Bounds on the lowest ²Σ⁺ and ⁴Σ⁺ levels of Li₃H⁷⁺ (line with spacings R, 3R/2 and R, R = 1 bohr)

Three electrons move in the continuum around fixed nuclei: Li(1), Li(2), H and Li(3) lie on a line in that order, with spacings R, 3R/2 and R, where R = 1. In atomic units Ĥ = h₁ + h₂ + h₃ + 1/r₁₂ + 1/r₁₃ + 1/r₂₃, with h = −∇²/2 − 3/r_Li(1) − 3/r_Li(2) − 1/r_H − 3/r_Li(3). Energies omit the nuclear repulsion, 3/1 + 9/1 + 3/1.5 + 3/2.5 + 9/2.5 + 9/3.5 ≈ 21.371. The point group is C∞v, of whose rotations about the z axis only multiples of 45° are used to sort the states. In each of the sectors ²Σ⁺ (totally symmetric) and ⁴Σ⁺, the levels are E₀ ≤ E₁ ≤ …, with each multiplet counted once. Enclose E₀.

Bounds are rounded outwards (lower ones and ρ down, upper ones up). Percentage gaps come from the printed numbers.

The simplest bound unites the centres. With the hydrogen-like g_A = −∇²/2 − 10/r_A, h = (3/10)g_Li(1) + (3/10)g_Li(2) + (1/10)g_H + (3/10)g_Li(3), so dropping the repulsion and filling each g's shells gives at least −112.5 for doublets (1s² 2s) and −75 for quartets (1s 2s 2p). The states of h below −2.23 are counted by the eigenvalues above 1 of its Birman–Schwinger kernel. Expanding that in 2024 Sturmians, with a bound on the rest, shows that eigenvalue number 29 is at most 0.985, so there are only 28: 10×σ + 6×π + 2×δ + φ. Gaussian orbitals |i⟩ approximate those, and 3×σ + 3×π more allow for correlation. Bounds on their residuals prove h ≥ Σ eᵢ|i⟩⟨i| − 2.23(1 − P), where P projects on all 37. These are the main ones used below, with their radius about the centre of charge, their mean inverse distance from each kind of centre (which shows where they sit) and their e:

orbital | √⟨r²⟩ | ⟨1/r_Li(1)⟩ | ⟨1/r_Li(2)⟩ | ⟨1/r_H⟩ | ⟨1/r_Li(3)⟩ | e
1σ | 1.14 | 1.75 | 2.42 | 0.56 | 0.36 | −9.795
2σ | 1.43 | 2.35 | 1.76 | 0.56 | 0.40 | −7.904
3σ | 1.87 | 0.36 | 0.48 | 1.11 | 2.83 | −7.645
4σ | 1.27 | 0.53 | 0.89 | 1.45 | 0.97 | −5.366
1π | 1.4 | 0.89 | 1.05 | 0.55 | 0.37 | −5.011
5σ | 1.8 | 0.76 | 0.82 | 0.61 | 0.42 | −4.096
1δ | 2.0 | 0.53 | 0.62 | 0.49 | 0.37 | −3.245
1φ | 2.7 | 0.38 | 0.42 | 0.39 | 0.33 | −2.278

Without repulsion a configuration has its bare energy, the sum of its e. Bazley's projection restores part of the repulsion: by Cauchy–Schwarz, 1/r₁₂ is at least the operator that is (Q r₁₂ Q)⁻¹ on a set Q of orbital pairs and 0 elsewhere. One use of it is to split Ĥ into pairs, as half the sum of hᵢ + hⱼ + 2/rᵢⱼ. Each term is then above −16.713 (³Σ⁺) as a triplet and −16.923 (¹Σ⁺) as a singlet. That gives (3/4)(−16.713 − 16.923) ≥ −25.227 for doublets, which have on average 3/2 pairs of each kind, and (3/2)(−16.713) ≥ −25.070 for quartets, whose three pairs are all triplets. With the three projected repulsions kept together, a state with an electron outside P is only known to lie above the other two electrons' bound plus that electron's −2.23. That is a ceiling on the bounds, at −18.184 − 2.23 = −20.414 for doublets and −17.082 − 2.23 = −19.312 for quartets. With all pairs in Q, the sectors with the lowest bounds are:

sector | lowest configuration | bare | configurations | E₀ ≥
²Σ⁺ | (1σ)² 2σ | −9.795 − 9.795 − 7.904 = −27.494 | 2046 | −25.104
²Π | (1σ)² 1π | −9.795 − 9.795 − 5.011 = −24.601 | 2958 | −21.629
²Δ | (1σ)² 1δ | −9.795 − 9.795 − 3.245 = −22.835 | 2048 | −20.428
²Φ | (1σ)² 1φ | −9.795 − 9.795 − 2.278 = −21.868 | 1262 | ceiling
⁴Σ⁺ | 1σ 2σ 3σ | −9.795 − 7.904 − 7.645 = −25.344 | 857 | −23.697
⁴Π | 1σ 2σ 1π | −9.795 − 7.904 − 5.011 = −22.710 | 1369 | −20.890
⁴Δ | 1σ 2σ 1δ | −9.795 − 7.904 − 3.245 = −20.944 | 943 | −19.435
⁴Φ | 1σ 2σ 1φ | −9.795 − 7.904 − 2.278 = −19.977 | 561 | ceiling
⁴Σ⁻ | 1σ (1π)² | −9.795 − 5.011 − 5.011 = −19.817 | 727 | ceiling

The next bare energies in ²Σ⁺ are (1σ)² 3σ at −27.235, 1σ (2σ)² at −25.603 and 1σ 2σ 3σ at −25.344. The next bare energies in ⁴Σ⁺ are 1σ 2σ 4σ at −23.065, 1σ 3σ 4σ at −22.806 and 1σ 2σ 5σ at −21.795. With Q limited to pairs of the lowest orbitals (45 s in all), the ceiling and the first two levels' bounds are:

orbitals | ²Σ⁺ ceiling | E₀ ≥ | E₁ ≥ | ⁴Σ⁺ ceiling | E₀ ≥ | E₁ ≥
2 | −20.549 | −25.965 | −25.087 | −19.671 | −24.527 | −22.808
3 | −20.541 | −25.243 | −24.198 | −19.320 | −23.790 | −22.457
4 | −20.526 | −25.220 | −24.167 | −19.316 | −23.765 | −21.288
7 | −20.500 | −25.194 | −24.133 | −19.315 | −23.761 | −21.272
11 | −20.490 | −25.181 | −24.090 | −19.314 | −23.738 | −21.225
18 | −20.480 | −25.172 | −24.062 | −19.313 | −23.732 | −21.202
28 | −20.476 | −25.167 | −24.051 | −19.313 | −23.730 | −21.195
32 | −20.447 | −25.137 | −23.972 | −19.313 | −23.701 | −21.177
37 | −20.414 | −25.104 | −23.900 | −19.312 | −23.697 | −21.172

For a normalized ψ of K symmetrized correlated Gaussians, λ = ⟨Ĥ⟩ is an upper bound and r = (Ĥ − λ)ψ is the residual. If λ < ρ ≤ E₁, then (Ĥ − E₀)(Ĥ − ρ) ≥ 0, which gives Temple's E₀ ≥ λ − ‖r‖²/(ρ − λ). Even with half its kinetic energy, h is certified to stay above −16.9. So with T the electrons' kinetic energy and any s > 0, Ĥ + c ≥ (T + s)/2 for c = 50.7 + s/2. Dividing the product by Ĥ + c discounts the residual's short wavelengths, and gives the weighted bound E₀ ≥ λ − μ(ρ + c)/(ρ − λ) for a certified μ ≥ 2⟨r|(T + s)⁻¹|r⟩. Both norms are rounded up far enough to cover the rounding of λ.

²Σ⁺ has ρ = −23.9, s = 10 and c = 55.7:

K | λ | ‖r‖² | μ | Temple's bound | weighted bound | seconds
4 | −24.349 | 65.1 | 0.901 | −169.4 | −88.162 | 0.3
8 | −24.706 | 51.8 | 0.418 | −89.0 | −41.198 | 0.7
16 | −24.880 | 40.4 | 0.195 | −66.2 | −31.208 | 1.4
32 | −24.951 | 24.5 | 0.0591 | −48.3 | −26.740 | 3.5
64 | −24.974 | 13.4 | 0.0172 | −37.5 | −25.484 | 11
128 | −24.981 | 7.35 | 0.00412 | −31.79 | −25.103 | 43
256 | −24.9829 | 3.35 | 0.000878 | −28.08 | −25.0087 | 160

In the last row ρ − λ = 1.0829, so the weighted bound subtracts 0.000878·31.8/1.0829 ≤ 0.0258.

⁴Σ⁺ has ρ = −21.172, s = 10 and c = 55.7:

K | λ | ‖r‖² | μ | Temple's bound | weighted bound | seconds
4 | −23.151 | 72.7 | 0.754 | −59.9 | −36.307 | 0.3
8 | −23.423 | 51.4 | 0.297 | −46.3 | −27.979 | 0.7
16 | −23.561 | 40.8 | 0.144 | −40.7 | −25.643 | 1.5
32 | −23.615 | 23.7 | 0.0421 | −33.32 | −24.211 | 4.3
64 | −23.632 | 13.0 | 0.0122 | −28.92 | −23.804 | 13
128 | −23.6376 | 6.33 | 0.00255 | −26.21 | −23.6734 | 51
256 | −23.63855 | 3.38 | 0.000551 | −25.01 | −23.64627 | 200

In the last row ρ − λ = 2.46655, so the weighted bound subtracts 0.000551·34.528/2.46655 ≤ 0.00772.

Here are the lower bounds together. In brackets is each one's gap to the best upper bound, relative to the ionization energy (the ion's ground energy, from a separate trial function, less this level's upper bound: −18.067 + 24.982 = 6.915 for ²Σ⁺) and the mean electron repulsion (1.650 for ⁴Σ⁺).

method | ²Σ⁺ | ⁴Σ⁺
united centres | −112.5 (1266%) | −75 (3113%)
bare | −27.494 (36%) | −25.344 (103%)
pairs | −25.227 (3.5%) | −25.070 (87%)
Bazley, 37 orbitals | −25.104 (1.8%) | −23.697 (3.5%)
Temple | −28.08 (45%) | −25.01 (83%)
weighted | −25.0087 (0.37%) | −23.64627 (0.47%)
E₀ ∈ | [−25.0087, −24.9829] | [−23.64627, −23.63855]

⁴Σ⁺ − ²Σ⁺ is in [1.33663, 1.37015], and the first row whose bound on ⁴Σ⁺ proves that order is "Bazley, 37 orbitals". Adding at least 21.371 for the centres puts ²Σ⁺ above −3.638, at least 9.862 above separated ground-state Li²⁺ + Li²⁺ + Li²⁺ + H⁺ (−9/2 − 9/2 − 9/2 = −13.5). Adding at least 21.371 for the centres puts ⁴Σ⁺ above −2.276, at least 11.224 above separated ground-state Li²⁺ + Li²⁺ + Li²⁺ + H⁺. The lowest doublet is ²Σ⁺, as the same methods give ²Π ≥ −21.629, ²Δ ≥ −20.428 and at least −20.414 in every other sector. The lowest quartet is ⁴Σ⁺, as the same methods give ⁴Π ≥ −20.890, ⁴Δ ≥ −19.435 and at least −19.312 in every other sector. The last trial functions have these means, which are not bounds (Σ runs over the electrons or their pairs, and equivalent centres are averaged):

state | kinetic energy | r₁₂ | Σ1/rᵢⱼ | Σ1/r_Li(1) | Σ1/r_Li(2) | Σ1/r_H | Σ1/r_Li(3)
²Σ⁺ | 12.464 | 2.24 | 2.096 | 4.033 | 4.791 | 2.197 | 3.625
⁴Σ⁺ | 14.735 | 2.37 | 1.650 | 4.413 | 4.564 | 2.201 | 3.631